A two-dimensional exciton near a dielectric interface

At the distance d = 0.5 begins a medium with 9 times the permittivity, so v = 1/r − 0.8/√(r² + 1). In excitonic units the relative motion in the continuum plane has H = −½∇² + V, with V = −v. Enclose E, the third level with angular momentum m = 0.

Bounds are rounded outwards (lower ones down, upper ones up), and coefficients so as to raise the parabola. Gaps and percentages come from the printed numbers.

Near 0, v ≈ 1/r − 0.8, and far out v ≈ 0.2/r + 0.4/r³. Since V ≥ −1/r, the Coulomb level with two nodes, n = 5/2, gives E ≥ −1²/(2·2.5²) = −2/25. V is concave in r², so it lies below the parabola −0.002308 + 0.00000004554r² that touches at r = 130. Its frequency is ω = √0.00000009108, so E ≤ −0.002308 + 5ω ≤ −0.000799.

Some values, each from the unrounded v:
r | r·v | V | parabola
0.9 | 0.465 | −0.516 | −0.00231
3 | 0.241 | −0.0804 | −0.00231
8 | 0.206 | −0.0258 | −0.00231
20 | 0.201 | −0.0100 | −0.00229
30 | 0.200 | −0.00668 | −0.00227
50 | 0.200 | −0.00400 | −0.00219
80 | 0.200 | −0.00250 | −0.00202
200 | 0.200 | −0.00100 | −4.86e-4

Temple's E ≥ ⟨H⟩ − variance/(ρ − ⟨H⟩) needs a floor ρ under all but three levels of m = 0. Counting nodes in a staircase below V gives ρ = −0.00228.

Lehmann's and Ritz's bounds from (1 + (α − 2)r)exp(−αr), with a geometric sequence of α chosen afresh in each row. The moments (uncertified) are Ritz's, and the variance is that of the mixture with the highest Temple bound. Gaps are relative to the binding at the best upper bound.
functions | first α | ratio | ⟨r⟩ | ⟨v⟩ | variance | lower | upper | gap/binding | seconds, given the α
3 | 0.039 | 2 | 75.1 | 0.00375 | – | no bound | −0.002203 | – | 0.02
4 | 0.06 | 3 | 38.7 | 0.00842 | 8.2e-7 | −0.00506 | −0.00472 | 0.069 | 0.03
5 | 0.02 | 3 | 37.2 | 0.00884 | 9.0e-7 | −0.00506 | −0.00478 | 0.057 | 0.03
7 | 0.08 | 2 | 32.1 | 0.0105 | 1.6e-7 | −0.004993 | −0.004935 | 0.012 | 0.04
10 | 0.09 | 1.5 | 31.1 | 0.0108 | 2.8e-9 | −0.0049447 | −0.0049436 | 2.2e-4 | 0.05
14 | 0.06 | 1.5 | 31.0 | 0.0108 | 1.3e-10 | −0.004943730 | −0.004943691 | 7.9e-6 | 0.09
19 | 0.06 | 1.3 | 31.0 | 0.0108 | 1.4e-12 | −0.00494369360 | −0.00494369315 | 9.1e-8 | 0.1

So −0.00494369360 ≤ E ≤ −0.00494369315. Half of the variance comes from r < 18 with four functions, and from r < 77 with 19. Relative to the binding energy, the earlier lower bound falls short of the best upper one by 1520% (Coulomb).

Varying d:
d | parabola | lower | upper
0.175 | −0.000798 | −0.0043358 | −0.0043351
0.35 | −0.000798 | −0.0046804 | −0.0046801
0.5 | −0.000799 | −0.0049437 | −0.0049436
0.7 | −0.000798 | −0.0053614 | −0.0053613
1.4 | −0.0008 | −0.0071883 | −0.0071880